Two equal rooms joined by two doors

The hard box 0 < x < 10, 0 < y < 5 has a thin hard wall at x = 5, open for 0 < y < 1 and 2 < y < 4. Bound the lowest levels of the continuum −∇².

Bounds, including those on the lowest level's shift, are rounded outwards (lower ones down, upper ones up). Gaps and the shift come from the printed numbers.

Without the wall, the first levels are π²/20 = 0.4935 and 2π²/25 = 0.78957. With the doors shut, the first is 2π²/25 = 0.78957. At energy E, the mode sin qy with q = mπ/5 has κ = √(q² − E), and with unit value at the wall and zero at both ends, its slope drops there by D = 2κ coth 5κ.

Weinstein's method lowers the levels by relaxing ψ = 0 on the wall to the single condition ∫gψ dy = 0. Take g = 5 on (1, 1.25), 4 on (1.25, 1.75), 12 on (1.75, 2), 10 on (4, 4.25) and 2 on (4.25, 5), so that G = ∫g sin qy dy = [5 cos(q) − cos(5q/4) + 8 cos(7q/4) − 12 cos(2q) + 10 cos(4q) − 8 cos(17q/4) − 2 cos(5q)]/q. At E = 0.683:

m | κ | D | G | G²/D ≤
1 | 0.53686i | −2.182 | 6.843 | −21.46
2 | 0.94664 | 1.894 | 2.339 | 2.89
3 | 1.694 | 3.388 | 3.878 | 4.44
4 | 2.3735 | 4.747 | −6.702 | 9.47
5 | 3.031 | 6.062 | −1.366 | 0.31
6 | 3.678 | 7.356 | −0.697 | 0.07
7 | 4.320 | 8.640 | 1.341 | 0.21
8 | 4.958 | 9.916 | 2.257 | 0.52
9 | 5.594 | 11.19 | −3.045 | 0.83
10 | 6.229 | 12.46 | 0.159 | 0.01

The later terms add at most 2.66, for a total of at most −0.05. A negative total means that the constraint removes the one level below E, so λ₁ ≥ 0.683. From above, let ψ solve −∇²ψ = Eψ in each room. Across the doors it is piecewise linear, with 0 at the ends and 1 at 0.5, 6 at 2.5, 6 at 3 and 5 at 3.5. Its transform is F = [4 sin(q/2) − 2 sin(q) − 12 sin(2q) + 12 sin(5q/2) + 2 sin(3q) + 8 sin(7q/2) − 10 sin(4q)]/q². At E = 0.703:

m | κ | D | F | F²D ≤
1 | 0.555172i | −2.8994 | 7.9644 | −183.9
2 | 0.9360 | 1.872 | −3.722 | 26.0
3 | 1.688 | 3.376 | −3.329 | 37.5
4 | 2.3693 | 4.739 | 4.199 | 83.6
5 | 3.0276 | 6.055 | 0.811 | 4.0
6 | 3.6755 | 7.351 | −0.669 | 3.3
7 | 4.3176 | 8.635 | −0.039 | 0.1
8 | 4.956 | 9.912 | −0.184 | 0.4
9 | 5.592 | 11.18 | 1.134 | 14.4
11 | 6.860 | 13.72 | −0.759 | 8.0

The modes that the table skips have F = 0. The later terms add at most 4.4, for a total of at most −2.2. This has the sign of ∫|∇ψ|² − Eψ², so λ₁ ≤ 0.703. With several functions of each kind the sums become matrices, whose negative eigenvalues count the levels. The first row below starts afresh, with a constant g on each piece of wall and a single hat function in each door, and later rows subdivide these, most finely near the wall's tips. Levels that the first row already fixes to within 0.05% are left out.

functions g, ψ | λ₁ | λ₃ | λ₄ | λ₁'s gap/shift | time
2, 2 | 0.666 to 0.717 | 1.50 to 1.66 | 1.937 to 1.965 | 51% | 0.1 s
7, 7 | 0.683 to 0.696 | 1.557 to 1.590 | 1.942 to 1.950 | 13% | 0.2 s
14, 14 | 0.6879 to 0.6911 | 1.569 to 1.578 | 1.944 to 1.947 | 3.2% | 0.2 s
31, 31 | 0.68932 to 0.68959 | 1.573 to 1.574 | 1.945 to 1.946 | 0.27% | 0.4 s

The shift of λ₁ from the shut room is 0.0999 to 0.1003, and the table divides by the first. This shift is also the splitting from the lowest odd state, since that ignores the doors.